Pairing of 27 active neutrons in orbits of a spherical Nilsson potential: quasi-spin bounds

Above a frozen core, the model keeps six levels (0h9/2, 2p3/2, 0i13/2, 1f5/2, 2p1/2, 1g9/2) at ε = 0, 1.3, 1.4, 2.1, 2.8, 6.1 MeV, with room for 5, 2, 7, 3, 1, 5 time-reversed pairs. Of the 27 neutrons, one in 0i13/2 stays unpaired (seniority 1), and its fixed energy 1.4 is left out. With p_j pairs in level j, and S₊ = Σ S_j₊ creating a pair in any state,
H = 2.6 p₂ + 2.8 p₃ + 4.2 p₄ + 5.6 p₅ + 12.2 p₆ − G S₊S₋, G = 0.4 MeV.
Bound the lowest energy E in this sector.

Bounds are rounded outwards (lower ones down, upper ones up), and the terms that go into them to the safe side. Gaps come from the printed numbers, unless stated otherwise.

Blocking leaves Ω = 5, 2, 6, 3, 1, 5 places for 13 pairs. The levels are quasi-spins 5/2, 1, 3, 3/2, 1/2, 5/2, with S_j₊S_j₋ = p_j(Ω_j − p_j + 1). The Fermi sea p = (5, 2, 6, 0, 0, 0) gives E ≤ 22 − 0.4·(5·1 + 2·1 + 6·1) = 16.8. The total quasi-spin is ≤ 11, so its Casimir gives S₊S₋ ≤ 13·10 = 130 and E ≥ 22 − 0.4·130 = −30. The state φ that attains 130 fills each level to 13/22, and has energy (13/22)·101.2 − 52 ≤ 7.80.

Pair vibrations (RPA). Close the lowest five levels, with 17 pairs and energy 40.2. Let b = S_j₋/√Ω_j above and S_j₊/√Ω_j below. Then b†b is at most the number of excitations and [b, b†] ≤ 1, so Bogoliubov's sum of squares for true bosons, if stable, still bounds H from below. Give the bosons the coupling 0.19, and bound the other 0.21 of G by the Casimir. The modes solve
5/z + 2/(z − 2.6) + 6/(z − 2.8) + 3/(z − 4.2) + 1/(z − 5.6) + 5/(12.2 − z) = 1/0.19.
At z = 7.068 the left side is at most 0.7075 + 0.4477 + 1.4059 + 1.0461 + 0.6812 + 0.9743 < 1/0.19, so this chemical potential is stable, and the roots below that are ≤ 0.529, 2.646, 3.635, 5.217 and 7.068. Their shifts from the closed levels give the zero-point energy, and the four missing pairs count at the chemical potential, so E ≥ 40.2 − 4·7.068 − (0.529 − 0) − (2.646 − 2.6) − (3.635 − 2.8) − (5.217 − 4.2) − (7.068 − 5.6) − 0.21·130 ≥ −19.27.

Cauchy–Schwarz. Here the hole ordering S₊S₋ = S₋S₊ + 4 does better. With weights w = 0.19, 0.11, 0.22, 0.15, 0.09, 0.24 of sum 1, S₋S₊ ≤ Σ S_j₋S_j₊/w_j, so H ≥ Σ f_j(p_j) − 1.6 with convex f_j:
f₁ = −(0.4/0.19)(p + 1)(5 − p), increments −6.32, −2.11, 2.11, 6.32, 10.53
f₂ = 2.6 p − (0.4/0.11)(p + 1)(2 − p), increments 2.60, 9.87
f₃ = 2.8 p − (0.4/0.22)(p + 1)(6 − p), increments −4.47, −0.84, 2.80, 6.44, 10.07, 13.71
f₄ = 4.2 p − (0.4/0.15)(p + 1)(3 − p), increments 1.53, 6.87, 12.20
f₅ = 5.6 p − (0.4/0.09)(p + 1)(1 − p), increments 10.04
f₆ = 12.2 p − (0.4/0.24)(p + 1)(5 − p), increments 7.20, 10.53, 13.87, 17.20, 20.53
The 13 smallest increments end at 9.87 (next: 10.04) and give p = (4, 2, 4, 2, 0, 1), so E ≥ −10.527 + 5.2 − 6.982 + 0.4 − 4.445 − 1.134 − 1.6 ≥ −19.09.

Two-level pieces. Write H as a sum of five pieces, each with one step of the spectrum and a share of G, so that E is at least the sum of their minima. With q pairs above level k, a piece is tridiagonal in q, for two quasi-spins that Perron–Frobenius makes maximal.
k | piece | quasi-spins | q | lowest ≥
1 | 2.6 q − 0.048 S₊S₋ | 5/2, 17/2 | 8 to 13 | 16.346
2 | 0.2 q − 0.008 S₊S₋ | 7/2, 15/2 | 6 to 13 | 0.497
3 | 1.4 q − 0.064 S₊S₋ | 13/2, 9/2 | 0 to 9 | −2.804
4 | 1.4 q − 0.056 S₊S₋ | 8, 3 | 0 to 6 | −4.115
5 | 6.6 q − 0.224 S₊S₋ | 17/2, 5/2 | 0 to 5 | −18.099
Piece 1 has diagonal (16.72, 19.128, 21.728, 24.52, 27.504, 30.68) and off-diagonal −0.048·(√405, √640, √693, 24, √325). Shifted by −16.346, its pivots are 0.374, 0.287, 0.245, 1.65, 10.4, 14 > 0.
Piece 4 has diagonal (−2.912, −2.296, −1.456, −0.392, 0.896, 2.408, 4.144) and off-diagonal −0.056·(√312, √600, √792, √840, √720, √432). Shifted by 4.115, its pivots are 1.20, 1.01, 0.788, 0.571, 0.399, 0.861, 6.7 > 0.
Piece 5 has diagonal (−14.56, −10.648, −5.84, −0.136, 6.464, 13.96) and off-diagonal −0.224·(√325, 24, √693, √640, √405). Shifted by 18.099, its pivots are 3.54, 2.84, 2.09, 1.36, 0.867, 8.6 > 0.
Summing all five, E ≥ −8.18.

Barta. No off-diagonal element of H is positive, so E is at least the least local energy Hψ/ψ of any ψ > 0. With the amplitude Π x_j^p_j on each placement of the 13 pairs, Hψ/ψ = Σ 2ε_j p_j − G[13 + (Σ p_j/x_j)(Σ (Ω_j − p_j) x_j)]. For x = 1, 0.833, 0.811, 0.66, 0.546, 0.302, the five lowest of the 580 fillings p and the highest are
(0, 0, 4, 3, 1, 5): 90.4 − 0.4·(13 + 27.8655·8.288) ≥ −7.18
(4, 0, 0, 3, 1, 5): 79.2 − 0.4·(13 + 26.934·7.532) ≥ −7.15
(1, 0, 3, 3, 1, 5): 87.6 − 0.4·(13 + 27.633·8.099) ≥ −7.12
(5, 0, 4, 3, 1, 0): 29.4 − 0.4·(13 + 16.31·4.798) ≥ −7.11
(3, 0, 1, 3, 1, 5): 82 − 0.4·(13 + 27.167·7.721) ≥ −7.11
(2, 2, 6, 0, 0, 3): 58.6 − 0.4·(13 + 21.7331·6.13) ≥ 0.11
So E ≥ −7.18.

The projected BCS state (S₁₊ + 0.75 S₂₊ + 0.74 S₃₊ + 0.62 S₄₊ + 0.51 S₅₊ + 0.24 S₆₊)¹³|blocked⟩/13! has a squared norm of about 9.36, the t¹³ coefficient of (1 + t)⁵ (1 + 0.5625 t)² (1 + 0.5476 t)⁶ (1 + 0.3844 t)³ (1 + 0.2601 t) (1 + 0.0576 t)⁵. It has ⟨p⟩ ≈ 4.08, 1.42, 4.22, 1.86, 0.518, 0.902 and, from unrounded values, Σ 2ε_j⟨p_j⟩ ≤ 37.2186 and ⟨S₊S₋⟩ ≥ 103.6787, so E ≤ 37.2186 − 0.4·103.6787 ≤ −4.252. Barta's least and greatest local energies Hψ/ψ for a converged ψ > 0 (580 components, 30 ms) give −4.274 ≤ E ≤ −4.273, with ⟨p⟩ ≈ 4.09, 1.43, 4.21, 1.86, 0.523, 0.886. That upper bound is a gain of 21.073 MeV on the sea, of which this projected state misses 0.10%.

The column G = 0.4 gives the gap from each lower bound above to −4.273, as a share of that gain. The other two use their own gains, and retuned, unrounded bounds.
method | G = 0.1 | G = 0.4 | G = 1.6 | time
Casimir | 1111% | 122% | 23% | <1 ms
bosons | 287% | 71% | 16% | 0.1 s
Cauchy–Schwarz | 428% | 70% | 43% | 60 ms
two-level pieces | 248% | 19% | 0.86% | 0.1 s
Barta | 116% | 14% | 0.78% | 50 ms